Bound states of a waveguide link with two leads

· A ·
B C D
↓ · ↓

The lettered columns are 2, 2 and 2 wide, and the rows, from the top, 1 and 1 high. Each arrow continues its row or column to infinity. With hard walls, bound the eigenvalues λₙ of −∇² below the continuum.

Bounds are rounded outwards (lower ones down, upper ones up).

The leads are 2 wide, so the continuum's edge is π²/4 = 2.467401. Cutting off the leads and separating these pieces, with Neumann conditions on all sides that aren't entirely wall, can only lower any level that lies below the edge:

piece | size | hard on | levels/π²
AC | 2×2 | bottom, top | too high: 0 + (1/2)² = 1/4
B | 2×1 | left, top | too high: (1/4)² + (1/2)² = 5/16
D | 2×1 | right, top | too high: (1/4)² + (1/2)² = 5/16

No value is below 1/4, which already rules out such a level.

Cut each lead off. A hard wall at the cut raises the levels. A Robin wall with the coefficient κ = √(t − ε), where t is that lead's threshold, can only lower any level that lies below the energy ε. With ε at the edge, finite elements (Lehmann–Goerisch from below, Ritz from above) bracket the count:

lead kept, in widths | Robin levels ≥ | hard levels ≤ | count | time
0 | 4.055 | 4.500 | 0 | 0.2 s
1/2 | 3.001 | 4.313 | 0 | 0.3 s
3/2 | 2.610 | 3.041 | 0 | 0.3 s

So no level lies below the edge.